Lowest level of an octomino with repulsive, free and hard walls

· A B C
D E F ·
G H · ·

In the union of these 8 unit squares, a particle has the energy ∫|∇ψ|² + ∮αψ², so that ∂ψ/∂n + αψ = 0 on the boundary. Here α = ∞ (hard, ψ = 0) along the top of ABC; α = 0 (free, or Neumann) along the left of A and the right of F; and α = 3 on every other wall. Bound the lowest eigenvalue λ, in the continuum. Also bound s = ∫ψ² over the walls with α = 3, for the normalized ground state.

Bounds are rounded outwards (lower ones down, upper ones up). Gaps and the bounds on s come from the printed numbers.

Along a straight run of squares, the energy per unit probability is at least the lowest level of an interval with the same length and end coefficients.

direction | runs | length | α at the ends | level ≥
along x | ABC, DEF | 3 | 0, 3 | 0.222
along x | GH | 2 | 3, 3 | 1.421
along y | AEH | 3 | 3, ∞ | 0.893
along y | BF | 2 | 3, ∞ | 1.844
along y | C | 1 | 3, ∞ | 6.030
along y | DG | 2 | 3, 3 | 1.421

No square's two runs are cheaper than A's, so slicing gives λ ≥ 1.115.

From above, try a piecewise bilinear ψ with these corner values:

 ·  0  0  0  0
 1 12 16  7 −1
 6 18  9  5  ·
 2  6  2  ·  ·

Summed over A to H, ∫|∇ψ|² = (1216 + 996 + 214 + 976 + 208 + 400 + 832 + 820)/6 = 2831/3 and ∫ψ² = (2368 + 1668 + 172 + 3568 + 6868 + 3274 + 2704 + 3160)/36 = 11891/18. The integral of ψ² is 218 where α = 3. So λ ≤ 28758/11891 ≤ 2.419.

Hersch's method gives each shared edge its own number p, and adds p∫ψ² over that edge to the energy on one side and −p∫ψ² on the other, which changes nothing in total. Each square then separates into intervals with these Robin coefficients at their ends (α at walls), and λ is at least the lowest square's level. The table gives each interval's two coefficients and its ground state, with rounded constants and coordinates measured within the square, and adds up the exact levels, each rounded down.

square | x ends: ground state | y ends: ground state | level ≥
A | (0, 0.05): cos(0.222x) | (−0.29, ∞): sin(1.36(1−y)) | 0.049 + 1.851 = 1.900
B | (−0.05, 2.04): sin(1.05(1−x) + 0.47) | (−0.72, ∞): sin(0.891(1−y)) | 1.099 + 0.794 = 1.893
C | (−2.04, 3): sinh(2.03(1−x) + 0.82) | (3, ∞): sin(2.46(1−y)) | −4.106 + 6.030 = 1.924
D | (3, −0.72): sin(0.261x + 0.087) | (0.29, 3): sin(1.36(1−y) + 0.42) | 0.068 + 1.840 = 1.908
E | (0.72, 0.4): cos(1.00x − 0.62) | (0.71, 0.29): cos(0.943y − 0.65) | 1.004 + 0.889 = 1.893
F | (−0.4, 0): cosh(0.678(1−x)) | (3, 0.72): sin(1.54y + 0.47) | −0.460 + 2.359 = 1.899
G | (3, −0.27): sin(0.986x + 0.32) | (3, −0.29): sin(0.968y + 0.31) | 0.972 + 0.936 = 1.908
H | (0.27, 3): sin(1.35(1−x) + 0.42) | (3, −0.71): sin(0.301y + 0.10) | 1.813 + 0.090 = 1.903

Hence λ ≥ 1.893, set by B and E. Subdividing tightens this. Each row below uses the optimal p on its grid for the lower bound, and Rayleigh–Ritz with piecewise biquadratic functions for the upper one. Graded parts grow as 1:3:5:… from both ends.

parts per side | numbers p | functions | lower | upper | gap/upper | time
1 | 9 | 40 | 1.899 | 2.018 | 5.9% | 9 ms
2 equal | 50 | 144 | 1.942 | 1.999 | 2.9% | 20 ms
4 graded | 228 | 544 | 1.973 | 1.989 | 0.80% | 30 ms
8 graded | 968 | 2112 | 1.9831 | 1.9873 | 0.21% | 90 ms
16 graded | 3984 | 8320 | 1.9859 | 1.9871 | 0.060% | 0.4 s

If α = 3 is changed to β, the old ground state shows that the new level is at most 1.9871 + (β − 3)s.

β | lower | upper | hence
1.5 | 1.5451 | 1.5458 | s ≤ 0.295
2.7 | 1.9223 | 1.9241 | s ≤ 0.216
3.3 | 2.0402 | 2.0425 | s ≥ 0.177
4.5 | 2.2068 | 2.2100 | s ≥ 0.146

The best biquadratic trial state has s = 0.196, with 30.6% along the bottom of F, 19.4% along the top of D, 15.9% along the right of H, 15.0% along the left of DG and 19.1% along the other three.